Four bosons in a double well, in one dimension

Four bosons (ħ = m = 1) move in the continuum on the whole line, in the potential v(x) = −5 exp(−(x + 1.5)²) − 4 exp(−(x − 1.5)²). They have the softened dipolar repulsion w(r) = 0.5/(r² + 0.5625)^(3/2). E is the lowest level, and E′ the second level.

Bounds, including those on v, orbital energies and Onsager's cost, are rounded outwards (lower ones down, upper ones up). Gaps and the percentage recovered come from the printed numbers.

Cutting the line at ±7 with Neumann conditions can only lower E, and v ≥ −0.001 outside. With one, two, three or four particles out there, their repulsion dropped and the rest bounded as below, the energy is at least −9.273 − 0.001 = −9.274, −6.533 − 2 × 0.001 = −6.535, −3.616 − 3 × 0.001 = −3.619 or −4 × 0.001 = −0.004. So a lower bound for |x| < 7 holds on the whole line, up to −9.274.

Inside the cuts, orbitals 1 to 7 have energies of at least −3.616, −2.787, −1.361, −0.751, −0.018, 0.057, 0.174. Dropping w gives E ≥ −4 × 3.616 = −14.464.

Onsager: w is positive definite, so the four particles with countercharges 1.8 and 0.8 at −1.5 and 1.5 have energy ≥ 0, self-terms included. In place of their repulsion, v gains 1.8w(|x + 1.5|) + 0.8w(|x − 1.5|), at a cost of ½(4 + 1.8² + 0.8²)w(0) + 1.44w(3) ≤ 4.694. The new levels inside the cuts give E ≥ −4 × 2.146 − 4.694 = −13.278, recovering 40% of w's effect (about 2.95).

A preliminary trial state gives E ≤ −11.5. Bazley's inequality w ≥ P[P(w + c)⁻¹P]⁻¹P − c holds for any projection P and shift c > 0. If P keeps the orbital products with energy under the cutoff −11.5 + 6c, all others stay at or above −11.5, and a finite matrix gives the bound. Projected singly, the pairs in the orbitals (1,1,1,1), even or odd under exchange, would trade means for harmonic means:
pair | number | ⟨w⟩ | 1/⟨1/(w + 0.2)⟩ − 0.2
(1,1) even | 6 | 0.729 | 0.557
First order is about −14.464 + 6 × 0.729 ≈ −10.090. The cutoff −10.3 keeps 14 states and gives −11.884. The best trial state's main configurations in the first eight orbitals have these uncertified weights.
orbitals | energy | in that matrix's lowest state | in the best trial state (hard-wall orbitals)
(1,1,1,2) | −3 × 3.616 − 2.787 = −13.635 | 0.9465 | 0.8388
(1,1,2,2) | −2 × 3.616 − 2 × 2.787 = −12.806 | 0.0369 | 0.1252
(1,1,1,1) | −4 × 3.616 = −14.464 | 0.0146 | 0.0101
(1,1,2,5) | −2 × 3.616 − 2.787 − 0.018 = −10.037 | left out | 0.0091
(1,2,3,3) | −3.616 − 2.787 − 2 × 1.361 = −9.125 | left out | 0.0038
(1,1,2,7) | −2 × 3.616 − 2.787 + 0.174 = −9.845 | left out | 0.0037
(1,1,2,4) | −2 × 3.616 − 2.787 − 0.751 = −10.770 | 0.0010 | 0.0027
all others | – | 0.0010 | 0.0066

Rayleigh–Ritz with walls at ±7 gives upper bounds, and gaps are relative to w's effect, 2.95.
c | cutoff | Neumann states | lower | upper | gap | time
0.2 | −10.3 | 14 | −11.89 | −11.42 | 16% | 30 ms
0.5 | −8.5 | 38 | −11.64 | −11.49 | 5.1% | 40 ms
1 | −5.5 | 157 | −11.558 | −11.506 | 1.8% | 90 ms
1.5 | −2.5 | 489 | −11.531 | −11.510 | 0.71% | 0.21 s
2 | 0.5 | 1216 | −11.5210 | −11.5115 | 0.32% | 0.82 s
At the fixed cutoff −2.5, c = 0.075 gives −11.604, c = 0.75 gives −11.544, c = 1.5 gives −11.531 and c = 1.65 gives only the omitted states' −2.5 − 6 × 1.65 = −12.4. Altogether −11.5210 ≤ E ≤ −11.5115.

The same method encloses the other states.
state | bound without w (inside the cuts) | main orbitals and weight | lower | upper | minus E
second level | −13.635 | (1,1,2,2), 86% | −11.2914 | −11.2828 | [0.2201, 0.2382]
third level | −12.806 | (1,1,1,1), 88% | −10.414 | −10.385 | [1.0975, 1.1360]

Other repulsions give:
w | E | E′ − E
0.05/(r² + 0.5625)^(3/2) | [−14.02713, −14.02666] | [0.62060, 0.62162]
0.125/(r² + 0.5625)^(3/2) | [−13.3936, −13.3886] | [0.3191, 0.3271]
0.25/(r² + 0.5625)^(3/2) | [−12.5568, −12.5478] | [0.2118, 0.2358]
0.75/(r² + 0.5625)^(3/2) | [−10.698, −10.671] | [0.179, 0.279]